Weighted Anderson clusters for a spin-(1, ½) Heisenberg strip with two sites, one triangle and two pentagons per cell

Each cell n ∈ ℤ has spins aₙ and bₙ of lengths 1 and ½ (ħ = 1), and

H = Σₙ [aₙ·bₙ + aₙ·bₙ₊₁ + aₙ·aₙ₊₂ + bₙ·aₙ₊₂].

Bound the ground-state energy per cell, e, by sharing each coupling among its copies in a finite cluster, equally and then optimally.

Gaps come from the printed, rounded bounds.

If the translates of K add up to H, then e is at least K's lowest level. All bounds are verified and rounded outwards. On the consecutive sites a₁, b₁, a₂, b₂, a₃ (written a₁…a₃), equal shares give

K = (1/2) (a₁·b₁ + a₂·b₂) + a₁·b₂ + a₁·a₃ + b₁·a₃.

The sectors of K begin at −2.75 for total spin 0 (4 multiplets), −3.3165 for 1 (9), −2.283 for 2 (8), −0.377 for 3 (4) and 2.5 for 4 (1). So e ≥ −3.317.

The lowest multiplet has ⟨a₁·b₁⟩ = 0.44 and ⟨a₂·b₂⟩ = −0.49. To first order, moving part of a positive coupling to a copy with a higher mean raises the level. Optimizing and rounding gives

K = 1.25 a₁·b₁ − 0.25 a₂·b₂ + a₁·b₂ + a₁·a₃ + b₁·a₃.

The sectors of K begin at −2.533 for total spin 0, −2.9543 for 1, −2.811 for 2, −0.731 for 3 and 2.5 for 4. So e ≥ −2.955.

Matrix-product states of bond dimension χ give e ≤ −1.759 (χ = 2), −1.991 (χ = 4), −2.074 (χ = 8), −2.106 (χ = 16), −2.133 (χ = 32) and −2.146 (χ = 48). For 8 of the 12 clusters tried, picked by their results, the table has the lower bound with equal shares, that level's total spin, and the bound with optimized shares. A gap is the distance to −2.146 as a fraction of |e| ≈ 2.146.

cluster | spins | states | equal shares | total spin | gap | optimized | gap | time
a₁…a₃ | 5 | 108 | −3.317 | 1 | 55% | −2.955 | 38% | 0.03 s
a₁…b₃ | 6 | 216 | −3.366 | ½ | 57% | −2.941 | 37% | 0.05 s
a₁…a₄ | 7 | 648 | −2.975 | ½ | 39% | −2.711 | 26% | 0.07 s
a₁…b₄ | 8 | 1296 | −2.844 | 1 | 33% | −2.635 | 23% | 0.2 s
b₁…b₅ | 9 | 2592 | −2.830 | ½ | 32% | −2.635 | 23% | 0.3 s
a₁…a₅ | 9 | 3888 | −2.603 | 1 | 21% | −2.368 | 10% | 0.6 s
a₁…b₅ | 10 | 7776 | −2.545 | 3/2 | 19% | −2.367 | 10% | 1 s
b₁…b₆ | 11 | 15552 | −2.609 | 0 | 22% | −2.367 | 10% | 4 s

So −2.367 ≤ e ≤ −2.146. The lower bound comes from the row a₁…b₅, by a separate certificate that is not printed. On b₁…b₅ optimizing gains 0.195. With the rest kept equal, reweighting aₙ·bₙ alone recovers 45% of the unrounded gain; aₙ·bₙ₊₁ alone, 19%; aₙ·aₙ₊₂ alone, 0.5%; bₙ·aₙ₊₂ alone, 24% (separate gains need not add up).

On b₁…b₆, the rounded shares below, listed from left to right, prove e ≥ −2.371. This cluster's −2.367 in the table above uses the shares before rounding. At the optimum, some state of the lowest level gives all copies of a term one mean. The means are uncertified.

term | copies' means at equal shares | new shares | common mean at the optimum | trial state
aₙ·bₙ | −0.88, −0.05, 0.29, −0.48, −0.37 | 0.38, 0.15, 0.43, 0.04, 0 | −0.041 | −0.026
aₙ·bₙ₊₁ | −0.76, −0.69, −0.54, −0.70 | 0.3, 0.04, 0.65, 0.01 | −0.802 | −0.764
aₙ·aₙ₊₂ | −1.16, −1.30, −1.52 | 0.51, 0.05, 0.44 | −1.113 | −1.066
bₙ·aₙ₊₂ | −0.84, 0.37, −0.27, −0.50 | 0, 0.54, 0.21, 0.25 | −0.411 | −0.290

Periodic rings have the uncertified energies per cell −1.8679 for 5 cells (above [−2.367, −2.146]) and −2.0213 for 6 (above).

With coupling J on bₙ·aₙ₊₂, the cluster a₁…a₃ has these rounded best shares. The upper bounds use χ ≤ 16.

J | equal-share bound | shares of aₙ·bₙ | e ≥ | e ≤
0.25 | −2.943 | 1, 0 | −2.875 | −2.130
0.5 | −2.887 | 1, 0 | −2.75 | −2.082
1.5 | −3.804 | 1.25, −0.25 | −3.448 | −2.273
2 | −4.299 | 1.5, −0.5 | −3.943 | −2.694